Magnetization curves of an Ising model on the fcc lattice, with J₁, J₂, J₃, J₄ and J₆

The infinite fcc lattice consists of the integer points (x, y, z) with x + y + z even, with metric R² = x² + y² + z². Each site has a spin σ = ±1, and H = Σ J σᵢσⱼ, counting each pair once, with couplings labelled by symmetry class.

class | R² | example | pairs per site
1 | 2 | (0,0,0) to (1,1,0) | 6
2 | 4 | (0,0,0) to (2,0,0) | 3
3 | 6 | (0,0,0) to (2,1,1) | 12
4 | 8 | (0,0,0) to (2,2,0) | 6
6 | 12 | (0,0,0) to (2,2,2) | 4

Bound the least energy per site E₀ at each magnetization M from 0 to 1, for (J₁, J₂, J₃, J₄, J₆) = (4, −3, 4, −4, 1), (4, 2, 1, −1, 1) and (4, −2, 1, 1, 1).

With spatial averages M = ⟨σ⟩ and C = ⟨σᵢσⱼ⟩, the energy per site is E = 6J₁C₁ + 3J₂C₂ + 12J₃C₃ + 6J₄C₄ + 4J₆C₆. An inequality that holds in every state of a small cluster can be averaged over all the cluster's symmetry images. That makes it a linear constraint on these moments in any configuration, periodic or not. Below, a, b, c, … are the values on a cluster's sites, in order, and brackets give the classes of their pairs. Coexisting domains of two structures attain the chord between their points (M, E). Kanamori's method proves a chord to be E₀ by writing E minus the chord as a sum of nonnegative terms.

For (4, −3, 4, −4, 1), E = 24C₁ − 9C₂ + 48C₃ − 24C₄ + 4C₆. A search of periodic cells suggests these structures, with moments (M, C₁, C₂, C₃, C₄, C₆):
I: σ = −1 only where y ≡ 0 mod 2 (2-site cell, L1₀ order); (0, −1/3, 1, −1/3, 1, 1); E = −53
II: σ = −1 only at (0,0,0), with periods (2,0,0), (0,2,0), (0,0,2) (4-site cell, L1₂ order); (1/2, 0, 1, 0, 1, 1); E = −29
III: σ = +1 everywhere; (1, 1, 1, 1, 1, 1); E = 43

On the right triangle a (0,0,0), b (2,2,0), c (1,0,1) [ac in class 1; bc in 3; ab in 4], ⟨(b+c−a)²⟩ = 3 − 2C₁ + 2C₃ − 2C₄ ≥ 1, as the sum is odd, so L₁ = 1 − C₁ + C₃ − C₄ ≥ 0.
On the right triangle a (0,0,0), b (2,2,0), c (0,0,2) [ac in 2; ab in 4; bc in 6], (b+c−a)² ≥ 1 gives L₂ = 1 − C₂ − C₄ + C₆ ≥ 0.
On the tetrahedron a (0,−1,−1), b (2,0,0), c (1,1,0), d (1,0,1) [bc, bd, cd in 1; ab, ac, ad in 3], ⟨(a+b+c+d−1)²⟩ = 5 − 8M + 6C₁ + 6C₃ ≥ 1, so L₃ = 2 − 4M + 3C₁ + 3C₃ ≥ 0.
Chord I–II is exact, as E − (48M − 53) = 12L₁ + 4L₂ + 12L₃ + 5(1 − C₂) + 8(1 − C₄) ≥ 0.
On (0,0,0), (2,1,1) [in class 3], L₄ = ⟨(1−a)(1−b)⟩ = 1 − 2M + C₃ ≥ 0.
On (0,0,0), (1,1,0) [in class 1], L₅ = ⟨(1−a)(1−b)⟩ = 1 − 2M + C₁ ≥ 0.
Chord II–III is exact, as E − (144M − 101) = 4L₂ + 48L₄ + 24L₅ + 5(1 − C₂) + 20(1 − C₄) ≥ 0.

So in a field, with energy E − hM, M = 0 for 0 < h < 48, M = 1/2 for 48 < h < 144 and M = 1 for h > 144. A linear program at fixed M also bounds E₀, starting from the range that the one-site moment leaves each term alone (Fréchet's inequalities). The table gives its bound at the M of I and II as larger clusters are admitted, and the worst gap there, relative to the 53 by which I beats a random arrangement with the same M, which has E = 0.

M | 0 | 1/2 | gap
each term alone (Fréchet) | −109 | −33 | 106%
plus L on ≤ 3 sites | −101 | −29 | 91%
plus L on ≤ 4 sites | −53 | −29 | 0

For (4, 2, 1, −1, 1), E = 24C₁ + 6C₂ + 12C₃ − 6C₄ + 4C₆. The candidates are:
IV: σ = −1 only where x + y − z ≡ 0 mod 4 (2-site cell, L1₁ order); (0, 0, −1, 0, 1, −1); E = −16
V: σ = −1 only at (0,0,0), (1,1,0), (0,1,3), with periods (2,2,0), (2,0,2), (0,2,2) (8-site cell); (1/4, 0, −1/2, 0, 1, −1/2); E = −11
VI: σ = −1 only at (0,0,0), with periods (1,0,1), (1,2,−1), (−1,2,1) (4-site cell); (1/2, 1/6, 0, 1/6, 1, 0); E = 0
VII: σ = −1 only at (0,0,0), with periods (2,2,0), (2,0,2), (0,2,2) (8-site cell); (3/4, 1/2, 1/2, 1/2, 1, 1/2); E = 17
III: M = 1, E = 40

On (0,0,0), (2,2,2) [in class 6], L₆ = ⟨(1−a)(1−b)⟩ = 1 − 2M + C₆ ≥ 0.
On the regular octahedron a (1,0,−1), b (1,−1,0), c (0,0,0), d (2,0,0), e (1,1,0), f (1,0,1) [ab, ac, ad, ae, bc, bd, bf, ce, cf, de, df, ef in 1; af, be, cd in 2], ⟨(a+b+c+d+e+f−1)²⟩ = 7 − 12M + 24C₁ + 6C₂ ≥ 1, so L₇ = 1 − 2M + 4C₁ + C₂ ≥ 0.
On a (0,0,0), b (2,0,0), c (1,1,0), d (0,−1,1), e (2,−1,1), f (1,1,2) [ac, ad, bc, be in 1; ab, cf, de in 2; ae, af, bd, bf, cd, ce, df, ef in 3], ⟨(a+b+c+d+e+f−1)²⟩ = 7 − 12M + 8C₁ + 6C₂ + 16C₃ ≥ 1, so L₈ = 3 − 6M + 4C₁ + 3C₂ + 8C₃ ≥ 0.
Chord IV–V is exact, as E − (20M − 16) = 3L₂ + L₆ + (9/2)L₇ + (3/2)L₈ + 3(1 − C₄) ≥ 0.
On a (1,0,−1), b (1,−1,0), c (0,0,0), d (2,0,0), e (1,1,0), f (0,−1,1), g (1,0,1), k (0,1,1), add these lines, whose means follow the arrows:
  −3(a + b + c + d + e + f + g + k) → −24M
  ab + ac + ad + ae + bc + bd + bf + bg + ce + cf + cg + ck + de + dg + eg + ek + fg + gk → 18C₁
  ag + be + cd + fk → 4C₂
  af + ak + bk + df + dk + ef → 6C₃
Over 2⁸ states the least sum is −8, so L₉ = 4 − 12M + 9C₁ + 2C₂ + 3C₃ ≥ 0.
Chord V–VI is exact, as E − (44M − 22) = 3L₁ + 4L₆ + 3L₉ + 3(1 − C₄) ≥ 0.
On the sites of L₉, add:
  −5(a + b + c + d + e + f + g + k) → −40M
  ab + ac + ad + ae + bc + bd + bf + bg + ce + cf + cg + ck + de + dg + eg + ek + fg + gk → 18C₁
  ag + be + cd + fk → 4C₂
  af + ak + bk + df + dk + ef → 6C₃
Over 2⁸ states the least sum is −16, so L₁₀ = 8 − 20M + 9C₁ + 2C₂ + 3C₃ ≥ 0.
Chord VI–VII is exact, as E − (68M − 34) = 3L₁ + 4L₆ + 3L₁₀ + 3(1 − C₄) ≥ 0.
On (0,0,0), (2,0,0) [in class 2], L₁₁ = ⟨(1−a)(1−b)⟩ = 1 − 2M + C₂ ≥ 0.
Chord VII–III is exact, as E − (92M − 52) = 12L₄ + 24L₅ + 4L₆ + 6L₁₁ + 6(1 − C₄) ≥ 0.
So M = 0 for 0 < h < 20, M = 1/4 for 20 < h < 44, M = 1/2 for 44 < h < 68, M = 3/4 for 68 < h < 92 and M = 1 for h > 92. At M = 0 the linear program's bound, with Fréchet's inequalities always kept, drops from −16 to −20 without L₂, −104/5 without L₇ and −20 without L₈. No other single L matters there.

For (4, −2, 1, 1, 1), E = 24C₁ − 6C₂ + 12C₃ + 6C₄ + 4C₆. The candidates are:
VIII: σ = −1 only where 2x + z ≡ 0, 1 mod 4 (4-site cell, chalcopyrite-like order); (0, −1/3, 1/3, 1/3, −1/3, −1); E = −12
IX: σ = −1 only where 3y + 2z ≡ 0, 1, 4, 7, 8 mod 12 (12-site cell); (1/6, −2/9, 4/9, 1/9, −1/9, −2/3); E = −10
X: σ = −1 only where z ≡ 0 mod 3 (3-site cell); (1/3, 1/9, 5/9, −1/3, 1/9, −1/3); E = −16/3
XI: σ = −1 only where 2x + z ≡ 0 mod 4 (4-site cell, D0₂₂ order); (1/2, 0, 2/3, 1/3, 1/3, 0); E = 2
XII: σ = −1 only where 3x + z ≡ 0 mod 6 (6-site cell); (2/3, 1/3, 7/9, 1/3, 5/9, 1/3); E = 12
III: M = 1, E = 40

On (0,0,0), (2,0,0), (0,2,0) [ab, ac in 2; bc in 4], (b+c−a)² ≥ 1 gives L₁₂ = 1 − 2C₂ + C₄ ≥ 0.
On the tetrahedron a (0,0,0), b (2,0,0), c (0,2,0), d (0,0,2) [ab, ac, ad in 2; bc, bd, cd in 4], ⟨(b+c+d−a−1)²⟩ = 5 − 4M − 6C₂ + 6C₄ ≥ 1, so L₁₃ = 2 − 2M − 3C₂ + 3C₄ ≥ 0.
On a (0,−1,−1), b (1,0,−1), c (1,−1,0), d (0,0,0), e (2,0,0), f (1,1,0), g (1,0,1), k (2,1,1), add:
  −(b + c + d + e + f + g) − 2(a + k) → −10M
  2(ab + ac + ad + ek + fk + gk) + bc + bd + be + bf + cd + ce + cg + df + dg + ef + eg + fg → 24C₁
  bg + cf + de → 3C₂
  2(ae + af + ag + bk + ck + dk) → 12C₃
  4ak → 4C₆
Over 2⁸ states the least sum is −7, so L₁₄ = 7 − 10M + 24C₁ + 3C₂ + 12C₃ + 4C₆ ≥ 0.
Chord VIII–IX is exact, as E − (12M − 12) = 3L₁₂ + L₁₃ + L₁₄ ≥ 0.
On the centred hexagon a (0,1,−1), b (1,2,−1), c (0,0,0), d (1,1,0), e (2,2,0), f (1,0,1), g (2,1,1) [ab, ac, ad, bd, be, cd, cf, de, df, dg, eg, fg in 1; ae, af, bc, bg, cg, ef in 3; ag, bf, ce in 4], ⟨(a+b+c+d+e+f+g−2)²⟩ = 11 − 28M + 24C₁ + 12C₃ + 6C₄ ≥ 1, so L₁₅ = 5 − 14M + 12C₁ + 6C₃ + 3C₄ ≥ 0.
Chord IX–X is not proved: E − (28M − 76/5) = (27/10)L₂ + (1/2)L₆ + (13/10)L₁₃ + (1/5)L₁₄ + (8/5)L₁₅ ≥ 0 falls 8/15 short.
On a (0,0,0), b (1,1,0), c (1,0,1), d (0,1,1), e (2,2,2) [ab, ac, ad, bc, bd, cd in 1; be, ce, de in 3; ae in 6], ⟨(a+b+c+d+e−2)²⟩ = 9 − 20M + 12C₁ + 6C₃ + 2C₆ ≥ 1, so L₁₆ = 4 − 10M + 6C₁ + 3C₃ + C₆ ≥ 0.
Chord X–XI is exact, as E − (44M − 20) = 2L₁₃ + 4L₁₆ ≥ 0.
On the sites of L₁₅, ⟨(a+b+c+d+e+f+g−4)²⟩ = 23 − 56M + 24C₁ + 12C₃ + 6C₄ ≥ 1, so L₁₇ = 11 − 28M + 12C₁ + 6C₃ + 3C₄ ≥ 0.
Chord XI–XII is exact, as E − (60M − 28) = 3L₂ + L₆ + L₁₃ + 2L₁₇ ≥ 0.
Chord XII–III is exact, as E − (84M − 44) = 12L₄ + 24L₅ + 4L₆ + 2L₁₃ ≥ 0.
So M = 0 for 0 < h < 12, M = 1/2 for 44 < h < 60, M = 2/3 for 60 < h < 84 and M = 1 for h > 84. This leaves out the structures next to an unproved chord. At M = 0 the linear program's bound drops from −12 to −14 without L₁₂, −13 without L₁₃ and −16 without L₁₄. No other single L matters there.

The searches whose results were kept took 0.3 s, with candidate clusters and inequalities already listed.